Enclosing the natural occupation numbers of quartet MgC⁺

MgC⁺ has a bond of 2.00 Å, with z pointing from Mg to C. Ĥ is the Coulomb Hamiltonian of 5 electrons (12 more are frozen) in 8 orbitals: 5σ² 6σ¹ 2π² of Hartree–Fock (ROHF) in cc-pVTZ, and the 4 virtual combinations closest to the ANO-RCC-MB space. Its rounded integrals define a finite-basis problem, not the continuum one. Energies are in mEh, with totals counted from E(ROHF) = −237.086 Eh. The spin-averaged Fock levels are 5σ −864 (75% on C), 6σ −343 (88% on C), 2π −285 (92% on C), 7σ −227 (91% on Mg), 3π −98 (92% on Mg) and 8σ 81 (72% on Mg). Percentages are uncertified weights of orbitals on atoms and, below, of vectors in excitations i → a of the ROHF determinant (only the largest are listed).

ψ is the lowest of 144 ⁴A₂ states (in C₂v), and n₁ ≥ … ≥ n₈ are the eigenvalues of its spin-summed one-electron density matrix. Given sharp floors L under its energy and β under the next level, bound them from the energies E and occupations of trial states φ: configuration interaction truncated by excitation rank. Bounds are rounded outwards. Widths are taken from the printed bounds; other table entries, intermediate steps and diagnostics use unrounded values.

As an exception, sums of occupations come from their rounded bounds. The margin (±) from Weyl's inequality is rounded up.

The second ⁴A₂ level (75% 6σ → 7σ), rounded down, is β = 99. A verified Cholesky factorization of Ĥ − β plus a rank-one term proves that only ψ lies below it (this step needs the whole matrix, and is not timed below). A converged Temple bound gives L ≈ −23.289. By Eckart, the angle between φ and ψ has sin²θ ≤ (E − L)/(β − L). Half of any orbital's occupation is a probability, sin²α, and no measurement separates two states by more than their angle, so α moves by at most θ. By min–max this holds for each n_k.

CISD lies 0.93863 above L, so θ ≤ arcsin √(0.93863/122.289) ≈ 0.08773. Its n₅ = 0.0277 has α = 0.1180, so ψ's lies between 2 sin²(0.1180 − θ) and 2 sin²(0.1180 + θ), in [0.001, 0.084]. Its n₁ = 1.9688 has α = 1.4456, so ψ's lies between 2 sin²(1.4456 − θ) and 2 sin²(1.4456 + θ), in [1.910, 1.998]. Weyl's inequality with the trace distance gives only n₅ = 0.0277 ± 0.176, which does not even prove it positive. The last column divides by the uncertified true n₅ = 0.0306.
φ | dimension | ms to find φ | E − L | θ ≤ | true θ (uncertified) | n₁ of φ | of ψ | n₅ of φ | of ψ | width/n₅
ROHF | 1 | <0.1 | 23.3 | 0.452 | 0.21 | 2 | [1.619, 2] | 0 | [0, 0.381] | 12
CIS | 14 | 0.4 | 19.6 | 0.413 | 0.18 | 1.9918 | [1.579, 2] | 0.0076 | [0, 0.417] | 14
CISD | 59 | 0.5 | 0.939 | 0.0878 | 0.030 | 1.9688 | [1.910, 1.998] | 0.0277 | [0.001, 0.084] | 2.7
CISDT | 116 | 1 | 0.0155 | 0.0113 | 0.0028 | 1.9664 | [1.960, 1.972] | 0.0306 | [0.025, 0.037] | 0.39
CISDTQ | 142 | 2 | 0.000898 | 0.00271 | 0.00054 | 1.9664 | [1.9649, 1.9678] | 0.0306 | [0.0292, 0.0320] | 0.092

With CISDTQ's θ ≤ 0.00271:
occupation | φ's natural orbital | in φ | α | in ψ
n₁ | 100% 5σ | 1.9664 | 1.4407 | [1.9649, 1.9678]
n₂, n₃ | 100% 2π | 0.9923 | 0.7816 | [0.986, 0.998]
n₄ | 100% 6σ | 0.9923 | 0.7815 | [0.986, 0.998]
n₅ | 51% 7σ | 0.0306 | 0.1240 | [0.0292, 0.0320]
n₆, n₇ | 100% 3π | 0.0113 | 0.0754 | [0.0105, 0.0122]
n₈ | 51% 8σ | 0.0034 | 0.0413 | [0.00297, 0.00388]

The weak occupations, from n₅ on, add up to [0.0531, 0.0603], while 5 less the others gives [0.038, 0.078]. Between 0.02 and 1.98, a common rule for choosing active orbitals, lie n₁ to n₅, and provably no others. Lowering L by 0.1 would widen n₅ to [0.018, 0.047], by 1 to [0.002, 0.091] and by 10 to [0, 0.307].

Varying Mg–C, with new orbitals, CISDTQ gives:
Mg–C | E − L | β − L | θ ≤ | n₁ of φ | of ψ | n₅ of φ | of ψ
1.70 Å | 0.000830 | 149 | 0.00236 | 1.9759 (5σ) | [1.9748, 1.9770] | 0.0199 (7σ) | [0.0189, 0.0209]
2.00 Å | 0.000898 | 122 | 0.00271 | 1.9664 (5σ) | [1.9649, 1.9678] | 0.0306 (7σ) | [0.0292, 0.0320]
2.30 Å | 0.000851 | 96 | 0.00299 | 1.9509 (5σ) | [1.9490, 1.9528] | 0.0505 (7σ) | [0.0486, 0.0524]
2.70 Å | 0.000239 | 88 | 0.00165 | 1.9441 (5σ) | [1.9429, 1.9452] | 0.0602 (7σ) | [0.0590, 0.0614]

So n₅ rises at each step from 1.70 Å to 2.70 Å.